⁵⁴Ca in the f7/2–p3/2–p1/2–f5/2 shell model with a surface delta force, spin 0

⁵⁴Ca is modelled as 14 neutrons outside an inert ⁴⁰Ca core, in the finite basis of the orbits 0f7/2, 1p3/2, 1p1/2 and 0f5/2 at ε = 0, 2.1, 4 and 6.5 MeV. They interact only through the surface delta force −4πA δ(Ω₁₂), with all radial integrals set to 1 and A = 0.4 MeV. Bound E, the lowest of the 137 levels with spin I = 0.

Bounds are rounded outwards (lower ones down, upper ones up). Gaps come from the printed numbers, and each set of other percentages is rounded to sum to 100%, counting any unlisted rest.

Some diagonal elements of the interaction V, in MeV:
p3/2–p3/2, J = 0, 2: −0.80, −0.16
p3/2–p1/2, J = 1, 2: 0, −0.32
p3/2–f5/2, J = 1…4: 0, −0.14, 0, −0.46
p1/2–p1/2, J = 0: −0.40
p1/2–f5/2, J = 2, 3: −0.48, 0
f5/2–f5/2, J = 0, 2, 4: −1.20, −0.27, −0.11
Between J = 0 pairs in f7/2, p3/2, p1/2, f5/2, V ≈ [−1.60, −1.13, −0.80, −1.39; −1.13, −0.80, −0.57, −0.98; −0.80, −0.57, −0.40, −0.69; −1.39, −0.98, −0.69, −1.20].

Average over all determinants of (f7/2)⁸ (p3/2)⁴ (p1/2)². Pair counts times means of the unrounded V are 28·(−0.2286) for f7/2–f7/2, 32·(−0.2000) for f7/2–p3/2, 16·(−0.2000) for f7/2–p1/2, 6·(−0.2667) for p3/2–p3/2, 8·(−0.2000) for p3/2–p1/2 and 1·(−0.4000) for p1/2–p1/2. With Σε = 16.4, this centroid, taken without regard to spin, is −3.20.

H is the sum over 91 pairs of V + (ε₁ + ε₂)/13, whose lowest eigenvalues are at least −3.617 (J = 0), −2.282 (J = 2), −1.197 (J = 4), −0.306 (J = 6) and 0.043 (J = 2). So E ≥ 91·(−3.617) ≥ −329.15. By Yang's bound one pair state holds at most 14·8/(2·20) = 14/5 pairs, so filling the multiplets gives E ≥ (14/5)·(−3.617) + 14·(−2.282) + (126/5)·(−1.197) + (182/5)·(−0.306) + (63/5)·0.043 ≥ −82.84.

Minimizing ⟨H⟩ over two-body density matrices that obey necessary conditions gives a lower bound. Coupled to good angular momentum, the matrix has 94 entries, with ⟨I²⟩ = 0. D, Q and G require ⟨O†O⟩ ≥ 0 for O = aa, a†a† and a†a, and T1 and T2 require ⟨O†O + OO†⟩ ≥ 0 for a†a†a† and a†a†a, in blocks labelled by the rank of O. Where a row's optimum clearly violates a block not yet imposed, one is named.
conditions | blocks, largest size | E ≥ | gap | violated eigenvalue | time
D | 7, 8 | −184.1151 | 4504% | G(1): −9.6 | 30 ms
DQ | 14, 8 | −22.7444 | 470% | G(1): −1.6 | 40 ms
DG | 15, 13 | −4.4354 | 12% | Q(0): −0.074 | 0.1 s
DQG | 22, 13 | −4.1053 | 3.6% | T2(1/2): −0.016 | 0.2 s
+T1 | 31, 28 | −4.0910 | 3.3% | T2(1/2): −0.0081 | 0.4 s
+T2 | 41, 89 | −3.9642 | 0.098% | – | 4 s
From above, seniority 0 (15 states, 8 ms) gives −3.7324 and diagonalization (3,952 states, 0.4 s) gives −3.9603. So −3.9642 ≤ E ≤ −3.9603 MeV, with the lower bound from the +T2 row, whose own certificate isn't printed. Gaps to that upper bound are shares of 4.00 MeV, the depth of V's lowest eigenvalue.

In the trial state, the DQG certificate's squares make up its gap of 0.1450 MeV (G 66%, Q 33%, D 1%). Of its 8 G blocks, these matter most. Listed, from unrounded values, are the lowest eigenvalue at the DQ optimum, the MeV lost if the block is dropped, its squares' value in the trial state, and the main transitions in its leading square (where that is well determined).
block | eigenvalue | loss | value | transitions
(1) | −1.59 | 0.74 | 0.01 | –
(3) | −1.35 | 0.25 | 0.04 | 36% p1/2→f7/2, 15% p3/2→p3/2, 13% p3/2→f7/2
(2) | −1.35 | 0.13 | 0.01 | 45% f5/2→f7/2, 24% f5/2→p3/2, 14% f5/2→p1/2
(4) | −0.89 | 0.065 | 0.01 | 53% f5/2→f7/2, 43% f5/2→p3/2
(5) | −1.12 | 0.025 | 0.02 | 55% p3/2→f7/2, 23% f7/2→f7/2, 20% f7/2→p3/2

The orbits' occupations (uncertified), and the number of pairs in the fullest J = 0 state:
optimum | f7/2 | p3/2 | p1/2 | f5/2 | pairs
DQ | 6.47 | 3.26 | 1.20 | 3.06 | 10.19
DQG | 7.92 | 3.93 | 1.91 | 0.24 | 1.12
+T1 | 7.92 | 3.93 | 1.91 | 0.25 | 1.13
+T2 | 7.94 | 3.93 | 1.92 | 0.21 | 1.11
seniority 0 | 7.95 | 3.94 | 1.91 | 0.19 | 1.14
diagonalization | 7.94 | 3.94 | 1.92 | 0.21 | 1.11

With ⟨H⟩ ≤ −3.95 (just above the upper bound) added, the last rung proves that the lowest state has, on average, 7.91 to 7.96 nucleons in f7/2, 3.90 to 3.96 in p3/2, 1.87 to 1.96 in p1/2 and 0.15 to 0.28 in f5/2.